Weighted clusters for the SU(3) Heisenberg model on the triangle-decorated CdSO₄ net, J = (1, 1, 1, 1)

SU(3) spins, each with three colours, sit on the infinite CdSO₄ net with an extra site joined to both ends of every bond. Its 3D cell has six sites (A1, A2, B1, B2, C1, C2), and A1(1,0,0) is A1 shifted by (1,0,0) cells. Each cell's twelve bonds form four symmetry classes:
class 1, J₁ = 1: A1–A1(1,0,0), A2–A2(0,1,0) (original bonds, making chains)
class 2, J₂ = 1: A1–B1, A1–B1(−1,0,0), A2–B2, A2–B2(0,1,0) (making chains)
class 3, J₃ = 1: A1–A2, A1–A2(0,0,−1) (original bonds, making chains)
class 4, J₄ = 1: A1–C1, A1–C2, A2–C1, A2–C2(0,0,1) (making chains)
H = Σ J Pᵢⱼ counts each bond once. Pᵢⱼ swaps two sites' colours. Bound the ground-state energy per site, e.

Bounds are rounded outwards (lower ones down, upper ones up), and a tiny safety margin can shift even round values. Gaps and percentages come from the printed numbers.

Let p₁, p₂, p₃, p₄ be the means of ⟨P⟩ over each class. Then e = (1/3)p₁ + (2/3)p₂ + (1/3)p₃ + (2/3)p₄. The contents of Young diagrams with at most three rows show 2p₂ + 2p₃ + 2p₄ ≥ −2 on a six-arm star (A1, A2, B1, C1, C2, A2(0,0,−1), B1(−1,0,0)) and 2p₁ + 2p₂ + 2p₄ ≥ −2 on a six-arm star (A1, B1, C1, C2, A1(1,0,0), A1(−1,0,0), B1(−1,0,0)). Multiplying by 1/6 and 1/6 and summing gives e ≥ −0.6667.

Any state bounds e from above. These repeat a unit along the given cell vectors, perhaps with commuting or disjoint gates on top, so that interval arithmetic can evaluate them on the infinite lattice.
optimized unit | repeated by | e ≤
twelve unentangled spins | (1,1,0) (1,−1,0) (0,0,1) | 10⁻⁶
two 9-site clusters | (2,1,0) (1,−1,0) (0,1,1) | −0.3156
two 9-site clusters joined by four 3-site gates | (2,1,0) (1,−1,0) (0,1,1) | −0.3961

For Anderson's cluster bound, spread one cell's total couplings, 2 for p₁, 4 for p₂, 2 for p₃ and 4 for p₄, over the matching terms in a cluster, to make an operator W. Averaged over its symmetry copies, ⟨W⟩ = 6e in the ground state, so e ≥ λ/6 for its lowest eigenvalue λ. The weights can be tuned, and other terms added with weights that cancel over equivalent places, since neither changes that average. These are four of 24 clusters tried with tuned weights, each the best trade-off of bound and simplicity in its size range, except III, picked as a weaker contrast:
I, a class-4 bond with five of its seven neighbours: A1, C1, A2, B1(−1,0,0), A1(−1,0,0), B1, C2
II, A1 with its eight neighbours: A1, B1, B1(−1,0,0), A1(1,0,0), A1(−1,0,0), C1, C2, A2, A2(0,0,−1)
III, A1 with six of its eight neighbours and two further sites: A1, B1, B1(−1,0,0), A1(1,0,0), A1(−1,0,0), A2, A2(0,0,−1), C1(0,0,−1), C2(0,0,1)
IV, A1 with its eight neighbours and two further sites: A1, B1, B1(−1,0,0), A1(1,0,0), A1(−1,0,0), C1, C2, A2, A2(0,0,−1), B1(1,0,0), B1(−2,0,0)

The table has certified lower bounds on e, with the number of free weights in brackets. The gap is from a row's best bound to the best trial state's energy, relative to 1.0628, that state's depth below the infinite-temperature energy 2/3.
cluster | sites | bonds by class | equal weights | tuned weights | added pair terms | added three-site terms | gap | seconds
I | 7 | 1+3+1+3 | −0.9880 | −0.6667 (4) | −0.6667 (9) | −0.6667 (20) | 25% | 0.4
II | 9 | 2+4+2+4 | −1.0001 | −0.5760 (2) | none free | none free | 17% | 0.7
III | 9 | 2+4+2+2 | −1.3103 | −1.1772 (1) | none free | none free | 73% | 0.5
IV | 11 | 2+6+2+4 | −1.0081 | −0.5757 (3) | −0.5757 (5) | not run | 17% | 9
On IV, tuned weights close 71% of the gap from −1.0081 and added pair terms none. The 7 sites of I beat the 9 of III by 0.5105.

Number the sites of II from 1 to 9. Each row's terms share its weight evenly.
for | terms | equal weight | mean in a ground state of that W | tuned weight
p₁ | 1–4, 1–5 | 2 | −0.250 | 2
p₂ | 1–2, 1–3 | 2 | −0.250 | 3.894
p₂ | 2–4, 3–5 | 2 | −1.000 | 0.106
p₃ | 1–8, 1–9 | 2 | −0.250 | 2
p₄ | 1–6, 1–7 | 2 | −0.250 | 3.894
p₄ | 6–8, 7–9 | 2 | −1.000 | 0.106
Equal weights let p₄ be −1.000 on 6–8 but −0.250 on the equivalent 1–6. Tuning gives these two terms the weights 0.053 and 1.9, and both means become −0.411 in a mixture of the tuned W's lowest states. For the Young diagrams [6,2,1], [4,4,1], [7,1,1], [5,3,1], [5,2,2], W's lowest levels are −3.4560, −3.4554, −3.4347, −3.4289, −2.7660, and no other sector goes below the least of them. With these rounded weights, interval Cholesky factorization proves W ≥ −3.4561, so e ≥ −0.5761. The table's −0.5760 comes from a separate certificate, with the weights tuned to seven decimals.

The best lower bound is the table's entry for IV with tuned weights, whose certificate isn't printed. So −0.5757 ≤ e ≤ −0.3961, which is 0.3961 to 0.5757 below the unentangled state's 0.
uncertified mean | optimum of cluster IV | best trial state | difference × coefficient in e
p₁ | −0.0406 | 0.1167 | 0.0524
p₂ | −0.4051 | −0.3382 | 0.0446
p₃ | −0.0426 | 0.0689 | 0.0372
p₄ | −0.4167 | −0.3489 | 0.0452
The last column adds up to 0.1794, which differs from cluster IV's gap of 0.1796 owing to rounding.

Retuning cluster II, without added terms, at other values of J₃ gives these bounds, beside its uncertified means:
J₃ | e ≥ | p₁ | p₂ | p₃ | p₄
0.25 | −0.5950 | −0.03 | −0.47 | 0.20 | −0.43
0.5 | −0.5818 | −0.04 | −0.46 | 0.11 | −0.43
0.75 | −0.5757 | −0.04 | −0.44 | 0.03 | −0.42
1.25 | −0.5823 | −0.04 | −0.38 | −0.11 | −0.40
1.5 | −0.5939 | −0.03 | −0.36 | −0.17 | −0.39
2 | −0.6313 | −0.01 | −0.31 | −0.32 | −0.31
Used as a trial state at another J₃, the original ground state has energy e + ((1/3)p₃)(J₃ − 1), which can't be below that row's bound. Since e ≤ −0.3961, J₃ = 2 gives p₃ ≥ (−0.6313 + 0.3961)/(1/3) ≥ −0.706 and J₃ = 0.25 gives p₃ ≤ (−0.5950 + 0.3961)/(−0.25) ≤ 0.796.